Order of two Bloch levels at Γ in a hexagonal lattice with space group P3̄c1

A particle in the infinite continuum has H = −∇² + V, with

V = 0.2 C₁ + 0.3 C₂
C₁ = cos(x + 2z) + cos(y − 2z) + cos(x − y − 2z)
C₂ = [sin(2x − y) − sin(x − 2y) − sin(x + y)] sin z

The coordinates are the phases bᵢ·r of the cell's reciprocal basis, so ∇² = ∂x² + ∂x∂y + ∂y² + 0.5∂z², with energies in units of ħ²b₁²/2m. Reciprocal vectors G = (h, j, l) have integer entries, and |G|² = h² + hj + j² + 0.5l².

At Bloch vector k = (0, 0, 0), sector A is even under (x, y, z) → (−x, −x + y, −z + π), and odd under (−x + y, y, z + π). Sector B is odd under (−x + y, y, z + π) and (−x, −x + y, −z + π). Bound their lowest levels, E_A and E_B, and Δ = E_B − E_A.

Bounds are rounded outwards (lower ones down, upper ones up). Percentages and bounds on Δ come from the printed numbers.

Term by term V ≥ −(0.2×3 + 0.3×3) = −1.5, and subdividing the cell proves V ≥ v = −0.827.

Sector A has symmetrized waves of kinetic energy 0.5, 1.5, 1.5, …, of which ten are needed.

function | kinetic energy t | mean square
f₁ = sin z | 0.5 | 1/2
f₂ = sin(x + z) − sin(y − z) − sin(x − y − z) | 1.5 | 3/2
f₃ = sin(2x − y) − sin(x − 2y) − sin(x + y) | 3 | 3/2
f₄ = [cos(2x − y) + cos(x − 2y) + cos(x + y)] sin z | 3.5 | 3/4
f₅ = [sin(2x − y) − sin(x − 2y) − sin(x + y)] cos 2z | 5 | 3/4
f₆ = sin(x + 3z) − sin(y − 3z) − sin(x − y − 3z) | 5.5 | 3/2
f₇ = sin(x − 3z) − sin(y + 3z) − sin(x − y + 3z) | 5.5 | 3/2
f₈ = sin(3x − 2y) + sin(3x − y) − sin(2x − 3y) − sin(2x + y) − sin(x − 3y) − sin(x + 2y) | 7 | 3
f₉ = sin(2x + 3z) − sin(2y − 3z) − sin(2x − 2y − 3z) | 8.5 | 3/2
f₁₀ = sin(3x − 2y − 2z) + sin(3x − y + 2z) − sin(2x − 3y − 2z) − sin(2x + y + 2z) − sin(x − 3y + 2z) − sin(x + 2y − 2z) | 9 | 3

C₁f₁ = −(1/2) f₂ + (1/2) f₆
C₂f₁ = (1/2) f₃ − (1/2) f₅
Vf₁ = −0.1 f₂ + 0.15 f₃ − 0.15 f₅ + 0.1 f₆
C₁f₂ = −(3/2) f₁ − f₄ − f₇ + (1/2) f₉
C₂f₂ = (1/4) f₈ − (1/4) f₁₀
Vf₂ = −0.3 f₁ − 0.2 f₄ − 0.2 f₇ + 0.075 f₈ + 0.1 f₉ − 0.075 f₁₀

So f₁ has energy θ = 0.5, and squared couplings (after normalization) w₂ = 0.1²×3 = 0.03, w₃ = 0.15²×3 = 0.0675, w₅ = 0.15²×(3/2) = 0.03375 and w₆ = 0.1²×3 = 0.03. Orthogonal to f₁ and f₂, H ≥ t + v ≥ 1.5 − 0.827 = 0.673. So E = 0.417 is a lower bound if the Schur complement of H − E on f₁ and f₂ is nonnegative. Each other function lowers that by at most the product of its couplings over t + v − E, which leaves 1/2 × [[a, b], [b, c]], with
a = 0.083 − 0.0675/1.756 − 0.03375/3.756 − 0.03/4.256 ≥ 0.0285
c = 3.249 − 0.06/2.256 − 0.12/4.256 − 0.03375/5.756 − 0.03/7.256 − 0.03375/7.756 ≥ 3.1798
b = −0.3
As a > 0 and ac ≥ b², E_A ≥ 0.417. From above, f₁ + u f₂ has energy (0.5 − 0.6 u + 4.5 u²)/(1 + 3 u²), and u = 0.097 gives E_A ≤ 0.471.

Sector B starts at t = 0.5, 1.5, 1.5, …, of which nine are needed.

function | t | mean square
g₁ = cos z | 0.5 | 1/2
g₂ = cos(x + z) + cos(y − z) + cos(x − y − z) | 1.5 | 3/2
g₃ = [cos(2x − y) + cos(x − 2y) + cos(x + y)] cos z | 3.5 | 3/4
g₄ = [sin(2x − y) − sin(x − 2y) − sin(x + y)] sin 2z | 5 | 3/4
g₅ = cos(x + 3z) + cos(y − 3z) + cos(x − y − 3z) | 5.5 | 3/2
g₆ = cos(x − 3z) + cos(y + 3z) + cos(x − y + 3z) | 5.5 | 3/2
g₇ = cos(3x − 2y) − cos(3x − y) − cos(2x − 3y) + cos(2x + y) + cos(x − 3y) − cos(x + 2y) | 7 | 3
g₈ = cos(2x + 3z) + cos(2y − 3z) + cos(2x − 2y − 3z) | 8.5 | 3/2
g₉ = cos(3x − 2y − 2z) − cos(3x − y + 2z) − cos(2x − 3y − 2z) + cos(2x + y + 2z) + cos(x − 3y + 2z) − cos(x + 2y − 2z) | 9 | 3

C₁g₁ = (1/2) g₂ + (1/2) g₅
C₂g₁ = (1/2) g₄
Vg₁ = 0.1 g₂ + 0.15 g₄ + 0.1 g₅
C₁g₂ = (3/2) g₁ + g₃ + g₆ + (1/2) g₈
C₂g₂ = −(1/4) g₇ + (1/4) g₉
Vg₂ = 0.3 g₁ + 0.2 g₃ + 0.2 g₆ − 0.075 g₇ + 0.1 g₈ + 0.075 g₉

Here θ = 0.5, and w₂ = 0.1²×3 = 0.03, w₄ = 0.15²×(3/2) = 0.03375 and w₅ = 0.1²×3 = 0.03. Keeping g₁ and g₂, with E = 0.454 below 1.5 − 0.827:
a = 0.046 − 0.03375/3.719 − 0.03/4.219 ≥ 0.0298
c = 3.138 − 0.06/2.219 − 0.12/4.219 − 0.03375/5.719 − 0.03/7.219 − 0.03375/7.719 ≥ 3.068
b = 0.3
As a > 0 and ac ≥ b², E_B ≥ 0.454. From above, g₁ + u g₂ has energy (0.5 + 0.6 u + 4.5 u²)/(1 + 3 u²), and u = −0.097 gives E_B ≤ 0.471.

So far −0.017 ≤ Δ ≤ 0.054, which leaves the order open. Now let P project on a sector's n functions of least kinetic energy, listed above or not. Ritz's upper bound ignores the rest. Schur's lower bound keeps the couplings to them, but lowers V to −0.827 among them. Aronszajn's lowers W = V + 0.827 ≥ 0 to WP(PWP)⁻¹PW, and also bounds the second level, which Temple's inequality needs.

sector | n | Ritz (upper) | Schur | Aronszajn | Temple | (upper − best lower)/splitting | time
A | 1 | 0.50 | 0.35 | 0.37 | −0.44 | 509% | 4 ms
A | 3 | 0.471 | 0.417 | 0.420 | 0.309 | 200% | 5 ms
A | 8 | 0.446 | 0.429 | 0.429 | 0.367 | 67% | 4 ms
A | 19 | 0.43185 | 0.43172 | 0.43173 | 0.43057 | 0.47% | 6 ms
A | 45 | 0.43173857 | 0.43173842 | 0.43173842 | 0.43173542 | 0.00059% | 10 ms
B | 1 | 0.50 | 0.38 | 0.39 | −0.05 | 430% | 14 ms
B | 3 | 0.471 | 0.454 | 0.454 | 0.407 | 67% | 4 ms
B | 7 | 0.471 | 0.454 | 0.454 | 0.408 | 67% | 3 ms
B | 16 | 0.457333 | 0.457288 | 0.457289 | 0.456943 | 0.17% | 18 ms
B | 37 | 0.4572940 | 0.4572924 | 0.4572924 | 0.4572718 | 0.0063% | 25 ms
B | 83 | 0.45729255 | 0.45729254 | 0.45729254 | 0.45729251 | 3.9×10⁻⁵% | 25 ms

Hence 0.02555397 ≤ Δ ≤ 0.02555413, and A is lower. Among all the levels at this k (uncertified), E_A is band 2 and E_B is band 3.

First-order perturbation theory gives Δ = 0, missing the splitting. Second order gives 0.5 − 0.03/1 − 0.0675/2.5 − 0.03375/4.5 − 0.03/5 ≈ 0.42950 for A, which is provably too low, by about 8.8% of |Δ|. For B it gives 0.5 − 0.03/1 − 0.03375/4.5 − 0.03/5 ≈ 0.45650, which is provably too low, by about 3.1% of |Δ|.

Against E_A ≈ 0.43174, at n = 8 the Ritz value, 0.44514, is 0.01340 too high and the Schur bound, 0.42909, is 0.00265 too low. The omitted part of the state has mean kinetic energy 5.3 and mean potential −0.05 (uncertified), where the bound assumes −0.827. Giving every omitted function the least of their kinetic energies, 5, makes the Schur bound 0.42787, which multiplies its error by 1.5. Using the floor −1.5 instead makes the Schur bound 0.42583, which multiplies its error by 2.2.